Cutting a C₁₁H₁₁ radical with one hexagon into fragments: lower bounds in the Hubbard model

The molecule is C₁₁H₁₁, with the SMILES [CH2]C1=CC=C(C=C)C(=C)C1=C. Its 11 carbons, numbered in that order, have one π orbital each, and the 11 bonds are 1–2–…–7, 8–9, 10–11, 2–10, 5–8 and 8–10. The Hamiltonian is H = −t Σ hᵢⱼ + U Σ nᵢ↑nᵢ↓, where hᵢⱼ = Σσ (c†ᵢσ cⱼσ + h.c.) hops along a bond. Here t = 1 and U = 2, so energies are in units of t.

We bound E₀, the lowest energy of this finite lattice model with 11 π electrons, using interacting pieces of at most six atoms.

Bounds are rounded outwards (lower ones down, upper ones up), unless marked “about”. Gaps and percentages come from the printed numbers.

From above, the best determinant found gives −8.250 and a Lanczos vector of spin 1/2 over 213,444 determinants gives E₀ ≤ −8.942, with a hopping energy of −12.5. For a lower bound, put xᵢ = nᵢ − 1 and qᵢ = xᵢ²/2. Since Σxᵢ = 0, the on-site terms equal 2Σqᵢ. If H is cut into pieces, E₀ is at least the sum of their lowest eigenvalues, each taken over all electron numbers N and spins S (Anderson's bound).

Start with the bonds. Each term is shared equally among those of the 11 pieces that contain it. Like pieces share a row.

piece | how many | N, S | energy ≥
−h₁₂ + 2q₁ + (2/3)q₂ | 3 | 2, 0 | −1.44152
−h₂₃ + (2/3)q₂ + q₃ | 3 | 2, 0 | −1.62628
−h₂,₁₀ + (2/3)(q₂ + q₁₀) | 3 | 2, 0 | −1.69426
−h₃₄ + q₃ + q₄ | 1 | 2, 0 | −1.56156
−h₆₇ + q₆ + 2q₇ | 1 | 2, 0 | −1.38601

So E₀ ≥ −3×1.44152 − 3×1.62628 − 3×1.69426 − 1.56156 − 1.38601 = −17.23375. The pieces' ground states disagree: ⟨q₂⟩ is 0.171 in {1, 2} but 0.209 in {2, 10} (the trial state has 0.186). Moving a little of a term to the piece where it contributes the higher energy raises the sum.

The next table tunes the shares, then adds a free-electron piece that spans the whole graph (its minimum is −Σ|one-electron levels|), and then lets overlapping pieces trade terms Sᵢ·Sⱼ, xᵢxⱼ and longer hops that cancel in the sum. A piece that lies inside a larger one is dropped. A linking piece is a bond that those rings miss, with its neighbours if that makes at most six.

pieces | how many | atoms in each | equal | tuned | free piece | trades | gap/hopping energy | seconds
bonds | 11 | 2 | −17.234 | −17.178 | −11.766 | −11.766 | 23% | 0.5
stars (an atom and its neighbours) | 7 | 3–4 | −10.576 | −9.709 | −9.705 | −9.697 | 6.0% | 0.6
connected triples | 15 | 3 | −12.141 | −11.223 | −10.511 | −10.458 | 12% | 2.2
hexagons with linking pieces | 5 | 4–6 | −10.689 | −9.578 | −9.578 | −9.493 | 4.4% | 4.9
connected sets of four | 23 | 4 | −12.260 | −9.674 | −9.670 | −9.542 | 4.8% | 6.9
bonds with all their neighbours | 7 | 4–6 | −10.639 | −9.524 | −9.523 | −9.283 | 2.7% | 9.1

For the bonds with all their neighbours, the three steps remove 66%, 0.1% and 14% of the equal shares' gap. Without the free piece, the tuned bonds do worse than simply dropping U, which gives about −13.40.

Here is a whole certificate on the bonds with all their neighbours, with the shares from the column “tuned” rounded. A piece's slack is its mean in the trial state less its bound.

piece | copies | N, S | energy ≥ | slack
−0.85(h₁₂ + h₂₃) − 0.4h₂,₁₀ − 0.3h₃₄ + 1.75q₁ + 1.65q₂ + 1.35q₃ + 0.05q₄ − 0.1q₁₀ | 1 | 4, 0 or 6, 0 | −2.056 | 0.128
−0.15h₁₂ − 0.1h₂₃ − 0.35h₂,₁₀ − 0.2h₈,₁₀ − 0.45h₁₀,₁₁ + 0.25q₁ + 0.45q₂ − 0.05q₈ + q₁₀ + 0.95q₁₁ | 1 | 6, 0 | −1.003 | 0.032
−0.05h₂₃ − 0.35h₃₄ − 0.25h₄₅ − 0.05q₂ + 0.4q₃ + 0.9q₄ + 0.15q₅ | 1 | 4, 0 | −0.624 | 0.081
−0.25h₂,₁₀ − 0.2h₅₈ − 0.3h₈₉ − 0.5h₈,₁₀ − 0.55h₁₀,₁₁ − 0.05q₂ + 0.75q₈ + 0.5q₉ + 1.15q₁₀ + 1.05q₁₁ | 1 | 6, 0 | −1.489 | 0.050
−0.35h₃₄ − 0.4h₄₅ − 0.05(h₅₆ + h₅₈) + 0.25q₃ + q₄ + 0.35q₅ | 1 | tie, 4 to 6 electrons | −0.815 | 0.104
−0.15(h₄₅ + h₅₈) − 0.8h₅₆ − h₆₇ + 0.05q₄ + 0.7q₅ + 2(q₆ + q₇) | 1 | 5, 1/2 | −1.934 | 0.104
−0.2h₄₅ − 0.15h₅₆ − 0.6h₅₈ − 0.7h₈₉ − 0.3h₈,₁₀ + 0.8q₅ + 1.3q₈ + 1.5q₉ − 0.05q₁₀ | 1 | tie, 4 to 8 electrons | −1.626 | 0.108

So E₀ ≥ −2.056 − 1.003 − 0.624 − 1.489 − 0.815 − 1.934 − 1.626 = −9.547. The slacks add up to 0.607, which is this certificate's gap up to rounding, and 21% of that lies in the piece on {1, 2, 3, 4, 10}. The best entry in the table of all the cuts gives −9.283 ≤ E₀ ≤ −8.942.